Does a sum of classical squares stay positive?

(a) On the line, with [x, p] = i, let H be the Weyl-ordered operator with the symbol h = (2x² + p²)² + (xp)². Prove or refute the claim H ≥ 0, and enclose E₀, the infimum of ⟨H⟩.
(b) As in (a), with h = (2x² + p² − 1)² + (xp)².

Bounds are rounded outwards (lower ones down, upper ones up). Gaps and percentages come from the rounded numbers as printed.

(a) Expanded, h = 4x⁴ + 5x²p² + p⁴. Weyl ordering turns x²p² into px²p − 1/2. So H = p⁴ + 5px²p + 4x⁴ − 5/2.

H is real, so take ψ real. Products are reduced by parts: ∫fψψ′ = −½∫f′ψ², ∫fψ′ψ″ = −½∫f′ψ′² and ∫fψψ″ = ∫(½f″ψ² − fψ′²).

The squares
  ‖ψ″ − 2x²ψ + (17/12)ψ‖² = ⟨p⁴ + 4px²p − (17/6)p² + 4x⁴ − (17/3)x² − 287/144⟩
  ‖xψ′‖² = ⟨px²p⟩
  (17/6)‖ψ′ + (24/17)xψ‖² = ⟨(17/6)p² + (96/17)x² − 4⟩
  (1/51)‖xψ‖² = ⟨(1/51)x²⟩
add up to ⟨H − 503/144⟩, so E₀ ≥ 503/144 > 3.493.

Mixing xψ′ into the squares does better:
  ‖ψ″ + 2x²ψ + 3xψ′ + (3/2)ψ‖² = ⟨p⁴ + 5px²p − 6p² + 4x⁴ − 12x² + 7/4⟩
  6‖ψ′ + (45/32)xψ‖² = ⟨6p² + (6075/512)x² − 135/16⟩
  (69/512)‖xψ‖² = ⟨(69/512)x²⟩
These add up to ⟨H − 67/16⟩, so E₀ ≥ 67/16 > 4.187.

The state e^(−7x²/10) has ⟨p⁴⟩ = 147/100, ⟨px²p⟩ = 3/4 and ⟨x⁴⟩ = 75/196, so E₀ ≤ 147/100 + 15/4 + 75/49 − 5/2 = 5207/1225 < 4.251.

So 4.187 ≤ E₀ ≤ 4.251, a gap of 1.5% of |E₀|. Numerically (uncertified) E₀ ≈ 4.2412. On the same scale the lower bounds 3.493 and 4.187 miss it by 18% and 1.3%, and the upper by 0.23%. The claim holds here. It can fail: the symbol x²p² gives px²p − 1/2, whose infimum is −1/4.

(b) Expanded, h = 4x⁴ + 5x²p² + p⁴ − 4x² − 2p² + 1. So H = p⁴ + 5px²p − 2p² + 4x⁴ − 4x² − 3/2.

The squares
  ‖ψ″ − 2x²ψ + (7/5)ψ‖² = ⟨p⁴ + 4px²p − (14/5)p² + 4x⁴ − (28/5)x² − 51/25⟩
  ‖xψ′‖² = ⟨px²p⟩
  (4/5)‖ψ′ + (11/8)xψ‖² = ⟨(4/5)p² + (121/80)x² − 11/10⟩
  (7/80)‖xψ‖² = ⟨(7/80)x²⟩
add up to ⟨H − 41/25⟩, so E₀ ≥ 41/25 = 1.64.

Mixing xψ′ into the squares does better:
  ‖ψ″ + 2x²ψ + 3xψ′ + (3/2)ψ‖² = ⟨p⁴ + 5px²p − 6p² + 4x⁴ − 12x² + 7/4⟩
  4‖ψ′ + (45/32)xψ‖² = ⟨4p² + (2025/256)x² − 45/8⟩
  (23/256)‖xψ‖² = ⟨(23/256)x²⟩
These add up to ⟨H − 19/8⟩, so E₀ ≥ 19/8 = 2.375.

The state e^(−3x²/4) has ⟨p⁴⟩ = 27/16, ⟨px²p⟩ = 3/4, ⟨p²⟩ = 3/4, ⟨x⁴⟩ = 1/3 and ⟨x²⟩ = 1/3, so E₀ ≤ 27/16 + 15/4 − 3/2 + 4/3 − 4/3 − 3/2 = 39/16 < 2.438.

So 2.375 ≤ E₀ ≤ 2.438, a gap of 2.6% of |E₀|. Numerically (uncertified) E₀ ≈ 2.4114. On the same scale the lower bounds 1.640 and 2.375 miss it by 32% and 1.5%, and the upper by 1.1%. The claim holds here.